Electrons at fillings 1/7, 3/10 and 3/7 of graphene's N = 3 Landau level, near a stronger dielectric

Spin-polarized electrons on the infinite plane are confined to graphene's N = 3 Landau level, with ν particles per flux quantum. Lengths are in magnetic lengths ℓ, and energies in e²/ℓ. A half-space with 9 times the host's permittivity begins at distance 2, which gives each unit charge an image −0.8. The pair potential is v(r) = 1/r − 0.8/√(r² + 16), with transform v̂(k) = 2π(1 − 0.8 exp(−4k))/k. The level's form factor is F = 1 − (5/4)x + (1/4)x² − (1/96)x³, with x = k². We bound ε, the least interaction energy per particle less the uniform mean field, in this projected model.

Bounds are rounded outwards: lower ones and their terms down, and upper ones (the trial states' energies) up. Gaps and percentages come from the printed numbers.

The guiding centres Rⱼ have a structure factor s = ⟨|Σⱼ exp(ik·Rⱼ)|²⟩/N ≥ 0, averaged over angles and without the mean density's peak. Write x = k² and [f] = ∫s f exp(−x/2) dx. A particle has on average aₘ = 2ν − 2(−1)ᵐ + [Lₘ] ≥ 0 partners of relative angular momentum m, with Laguerre's Lₘ(x). The statistics make aₘ = 0 for even m. With U = (1 − (5/4)x + (1/4)x² − (1/96)x³)² v̂/(4π), ε = ε₀ + [U]/2, where ε₀ = −½∫U exp(−x/2) dx = −0.23663, rounded down. Since s ≥ 0, any W ≤ U has [W] ≤ [U]. A certificate is a W whose moment the constraints bound from below. Interval arithmetic proves each inequality for all x > 0.

Those are the pair constraints. For three-fermion operators O, ⟨O†O + OO†⟩ ≥ 0 gives matrix conditions on the same unknowns. T2 is for a pair with odd m and a hole with angular momentum j about it, up to some m + j. Its diagonal is aₘ/4 + [ψ] ≥ 1, where ψ = 2(i!/(i + l)!) xˡ Lᵢ⁽ˡ⁾(x)² exp(−x/2), i = min(m, j) and l = |m − j|. T1 is for three particles, up to some total angular momentum, and starts with 3a₁ + a₃ ≥ 16 − 16/(3ν).

ν = 1/7.
W = 0.0744L₀ + 0.0275L₂ + 0.0206L₃ + 0.0398L₄ + 0.0379L₅ + 0.0207L₆ + 0.005L₇ = 0.2259 − 0.6247x + 1.1226x²/2 − 1.1478x³/6 + 0.7148x⁴/24 − 0.2671x⁵/120 + 0.0557x⁶/720 − 0.005x⁷/5040 ≤ U

x | 0.5 | 1.1 | 2 | 4.1 | 7 | 9.8 | 15
U | 0.1282 | 0.0035 | 0.1200 | 0.1013 | 0.1624 | 1.396 | 1.443
W | 0.0318 | 0.0034 | 0.1014 | 0.1009 | 0.1255 | 1.393 | 0.7375

So [W] = 0.1978 − 0.4518ν + 0.0206a₃ + 0.0379a₅ + 0.005a₇, and ε ≥ −0.23663 + 0.06662 = −0.17001.

ν = 3/10. Use T2 for m = 3 and j = 2, with ψ = (2/3)x(3 − 3x + (1/2)x²)² exp(−x/2). The optimum with pair constraints alone violates it, with a₃/4 + [ψ] = 0.904.
W = 0.05332L₀ + 0.01827L₂ + 0.018225L₃ + 0.03096L₄ + 0.02564L₅ + 0.01269L₆ + 0.00143L₇ + 0.0245ψ = 0.160535 − 0.429405x + 0.735485x²/2 − 0.702315x³/6 + 0.39956x⁴/24 − 0.13181x⁵/120 + 0.0227x⁶/720 − 0.00143x⁷/5040 + 0.0245ψ ≤ U

x | 0.5 | 1 | 2 | 4.9 | 7 | 10.2 | 15
U | 0.1282 | 0.0001 | 0.1200 | 0.0274 | 0.1624 | 1.609 | 1.443
W | 0.0409 | −0.0001 | 0.0815 | 0.0273 | 0.1581 | 1.608 | 1.438

So [W] = 0.16439 − 0.32107ν + 0.0121a₃ + 0.02564a₅ + 0.00143a₇ + 0.0245(a₃/4 + [ψ] − 1), and ε ≥ −0.23663 + 0.03403 = −0.20260.

ν = 3/7. Use T2 for m = 1 and j = 1, with ψ = 2(1 − x)² exp(−x/2). The optimum with pair constraints alone violates it, with a₁/4 + [ψ] = 0.816.
W = 0.03624L₀ + 0.0096175L₁ + 0.01529L₂ + 0.02192L₄ + 0.02461L₅ + 0.01336L₆ + 0.00168L₇ + 0.03847ψ = 0.1227175 − 0.3428475x + 0.62859x²/2 − 0.65978x³/6 + 0.40417x⁴/24 − 0.14005x⁵/120 + 0.02512x⁶/720 − 0.00168x⁷/5040 + 0.03847ψ ≤ U

x | 0.5 | 1 | 2 | 4 | 5.4 | 7 | 12.6
U | 0.1282 | 0.0001 | 0.1200 | 0.1111 | 0.0022 | 0.1624 | 2.371
W | 0.0321 | −0.0001 | 0.0771 | 0.0896 | 0.0021 | 0.1383 | 2.369

So [W] = 0.140275 − 0.245435ν + 0.02461a₅ + 0.00168a₇ + 0.03847(a₁/4 + [ψ] − 1), and ε ≥ −0.23663 + 0.01754 = −0.21909.

Upper bounds come from Hartree–Fock states. Uniform occupation gives νε₀, and each density wave adds its direct energy less its exchange. Each crystal starts as named and is iterated towards self-consistency, which changes its pattern where marked.

State | ν = 1/7 | ν = 3/10 | ν = 3/7
uniform occupation | −0.0338 | −0.0709 | −0.1014
stripes | −0.1252 (period 6.5) | −0.1645 (period 6.5) | −0.1839 (period 6.7)
triangular Wigner crystal | −0.1501 | −0.1350 | −0.1534
triangular crystal of 2-particle bubbles | −0.1204 | −0.1721 | −0.1670
triangular crystal of 3-particle bubbles | −0.1400 (relaxed to another pattern) | −0.1715 | −0.1839
triangular crystal of 4-particle bubbles | – | −0.1451 | −0.1819
triangular crystal of 5-particle bubbles | – | −0.1112 | −0.1711

Optimized lower bounds follow, first from the pair constraints up to a given m, and last with one group of them left out.

Constraints | ν = 1/7 | ν = 3/10 | ν = 3/7 | Time
s ≥ 0 alone | −0.2367 | −0.2367 | −0.2367 | –
m ≤ 1 | −0.2367 | −0.2367 | −0.2367 | 0.2 s
m ≤ 3 | −0.2367 | −0.2367 | −0.2367 | 0.2 s
m ≤ 5 | −0.2130 | −0.2254 | −0.2318 | 0.1 s
m ≤ 7 | −0.1698 | −0.2034 | −0.2215 | 0.09 s
m ≤ 11 | −0.1642 | −0.2027 | −0.2200 | 0.2 s
m ≤ 15 | −0.1641 | −0.2026 | −0.2199 | 0.2 s
m ≤ 19 | −0.1640 | −0.2026 | −0.2199 | 0.2 s
pairs and T1 to 15 | −0.1640 | −0.2026 | −0.2101 | 0.2 s
pairs and T2 to 4 | −0.1640 | −0.2017 | −0.2182 | 0.2 s
pairs and T2 to 10 | −0.1640 | −0.1965 | −0.2089 | 0.4 s
pairs and T1 to 15 and T2 to 16 | −0.1636 | −0.1961 | −0.2054 | 1.4 s
m ≤ 19 without the statistics' zeros | −0.1641 | −0.2028 | −0.2211 | –
m ≤ 19 without aₘ ≥ 0 | −0.2349 | −0.2352 | −0.2355 | –

With gaps relative to the best trial state's gain over uniform occupation:
At ν = 1/7, −0.1636 ≤ ε ≤ −0.1501 (12%); T1 and T2 close 2.9% of the gap that pairs leave.
At ν = 3/10, −0.1961 ≤ ε ≤ −0.1721 (24%); T1 and T2 close 21% of the gap that pairs leave.
At ν = 3/7, −0.2054 ≤ ε ≤ −0.1839 (26%); T1 and T2 close 40% of the gap that pairs leave.

The first amplitudes at the relaxations' optima are uncertified, and 0 means under 0.0005.

m | 1 | 3 | 5 | 7
pseudopotential Vₘ | 0.202 | 0.175 | 0.158 | 0.0986
ν = 1/7: aₘ with pair constraints | 0 | 0 | 0 | 0
with T1 and T2 | 0 | 0 | 0 | 0
in the best trial state | 0.0006 | 0.01 | 0.10 | 0.39
ν = 3/10: aₘ with pair constraints | 1.25 | 0 | 0 | 0
with T1 and T2 | 1.26 | 0.06 | 0 | 1.18
in the best trial state | 1.02 | 0.20 | 0.73 | 1.33
ν = 3/7: aₘ with pair constraints | 2.08 | 0.45 | 0 | 2.33
with T1 and T2 | 1.71 | 0.97 | 0.40 | 2.33
in the best trial state | 1.80 | 1.01 | 1.09 | 1.45